The magnetization curve of the spin-(½, 3/2) Heisenberg sawtooth chain

Each cell n ∈ ℤ has spins aₙ and bₙ of lengths ½ and 3/2 (ħ = 1), and

H = H₀ − h Sᶻ_total, with H₀ = Σₙ [aₙ·bₙ + bₙ·aₙ₊₁ + 0.5 aₙ·aₙ₊₁].

Bound M, the ground state's Sᶻ per cell, for h ≥ 0.

Bounds on energies, M and h are rounded outwards (lower ones down, upper ones up). Widths come from the printed bounds.

Let e(h) be the ground-state energy per cell. At h = 2.8, the translates of

K = 0.5 a₁·b₁ + 0.5 a₂·b₂ + 0.5 b₁·a₂ + 0.5 b₂·a₃ + 0.25 a₁·a₂ + 0.25 a₂·a₃ − 0.75 aᶻ₁ − 1.3 aᶻ₂ − 0.75 aᶻ₃ − 1.4 bᶻ₁ − 1.4 bᶻ₂

add up to H. The lowest sectors of K begin at −4.674 for total Sᶻ = 3/2 (20 states), −4.67961 for 5/2 (12), −4.662 for 7/2 (5) and −3.975 for 9/2 (1). So e(2.8) ≥ −4.6797.

Below, L ≤ e comes in the same way from clusters of up to seven spins, with the best added operator that cancels between translates. These are separate certificates, which are not printed, and L(2.8) = −4.67171 improves on the bound from K. A matrix-product state with ⟨H₀⟩ ≤ ε and magnetization m (both rounded safely) gives e ≤ U = ε − hm, rounded up. Reversing all spins shows that M ≥ 0 for h > 0. A ground state at h is a trial state at h′, so (h′ − h)M ≤ U(h) − L(h′), and the best h′ on each side gives the last column. A cluster certificate proves M = 2 for h > 4.001.

h | ε | m | U | L | proved M
0 | −1.87165 | 1 | −1.87165 | −1.87193 | within ±1.01
0.4 | −1.87165 | 1 | −2.27165 | −2.27174 | 0.99930 to 1.00003
0.8 | −1.87165 | 1 | −2.67165 | −2.67172 | 0.99977 to 1.00003
1.2 | −1.87165 | 1 | −3.07165 | −3.07171 | 0.99988 to 1.00004
1.6 | −1.87165 | 1 | −3.47165 | −3.47171 | 0.99992 to 1.00005
2 | −1.87165 | 1 | −3.87165 | −3.87171 | 0.99994 to 1.00008
2.4 | −1.87165 | 1 | −4.27165 | −4.27171 | 0.99995 to 1.00015
2.8 | −1.87165 | 1 | −4.67165 | −4.67171 | 0.99 to 1.27
3.2 | −0.3749 | 1.5 | −5.1749 | −5.1784 | 1.25 to 1.51
3.6 | −0.37499 | 1.5 | −5.77499 | −5.77589 | 1.4914 to 1.5001
4 | −0.37499 | 1.5 | −6.37499 | −6.37501 | 1.49 to 2
4.4 | 1.625 | 2 | −7.175 | −7.175 | 2

The trial energy −1.87165 − h exceeds L(0.4) by at most 0.00009 and L(2.8) by at most 0.00006, so 1 − 0.00009/(h − 0.4) ≤ M ≤ 1 + 0.00006/(2.8 − h) in between. For 0.7 ≤ h ≤ 2.1, this keeps M within 0.99970 to 1.00009, where 1 is 1/2 of saturation. The trial state at h = 0 has, averaged over n, ⟨aᶻₙ⟩ = −0.344, ⟨bᶻₙ⟩ = 1.345, ⟨aₙ·bₙ⟩ = −0.982, ⟨bₙ·aₙ₊₁⟩ = −0.982 and ⟨aₙ·aₙ₊₁⟩ = 0.185.

The trial energy −0.37499 − 1.5h exceeds L(3.2) by at most 0.00341 and L(4) by at most 0.00002, so 1.5 − 0.00341/(h − 3.2) ≤ M ≤ 1.5 + 0.00002/(4 − h) in between. For 3.4 ≤ h ≤ 3.8, this keeps M within 1.482 to 1.501, where 3/2 is 3/4 of saturation. The trial state at h = 3.6 has, averaged over n, ⟨aᶻₙ⟩ = 0.071, ⟨bᶻₙ⟩ = 1.429, ⟨aₙ·bₙ⟩ = −0.143, ⟨bₙ·aₙ₊₁⟩ = −0.143 and ⟨aₙ·aₙ₊₁⟩ = −0.179.

At h = 1.6, the rows 0.4 and 2.8 give (−2.27174 + 3.47165)/1.2 ≤ M ≤ (−3.47165 + 4.67171)/1.2. That interval depends on the cluster (a run of sites in the order a₁, b₁, a₂, …) as follows.

best of up to three clusters of each length, by the sum of both L | L(0.4) | L(2.8) | M(1.6) | width, as a part of saturation | time
a₁b₁a₂ | −2.656 | −4.685 | 0.67 to 1.02 | 18% | 0.06 s
a₁…b₂ | −2.27761 | −4.6774 | 0.9950 to 1.0048 | 0.49% | 0.2 s
b₁…b₃ | −2.27481 | −4.6742 | 0.9973 to 1.0022 | 0.25% | 0.5 s
a₁…b₃ | −2.27211 | −4.67211 | 0.99961 to 1.00039 | 0.039% | 0.7 s
first table (up to 7 spins) | −2.27174 | −4.67171 | 0.99992 to 1.00005 | 0.0065% | 6 s

The rounded table can't prove an exactly flat plateau, but it limits how wide one can be. A state of magnetization M has ⟨H₀⟩ ≥ L + hM for every row of the first table. To be a ground state it must lie at or below every trial energy, which is possible only between the fields listed here for chosen values of M, and in any case not beyond the saturation bound 4.001.

M | ⟨H₀⟩ ≥ | lowest h | highest h
0 | −1.87193 | 0 | (−1.87165 + 1.87193)/1 ≤ 0.01
1 | −1.87171 | 0 | (−0.37499 + 1.87171)/(1.5 − 1) ≤ 3.00
3/2 | −0.37501 | (−0.37501 + 1.87165)/(1.5 − 1) ≥ 2.99 | (1.625 + 0.37501)/(2 − 1.5) ≤ 4.01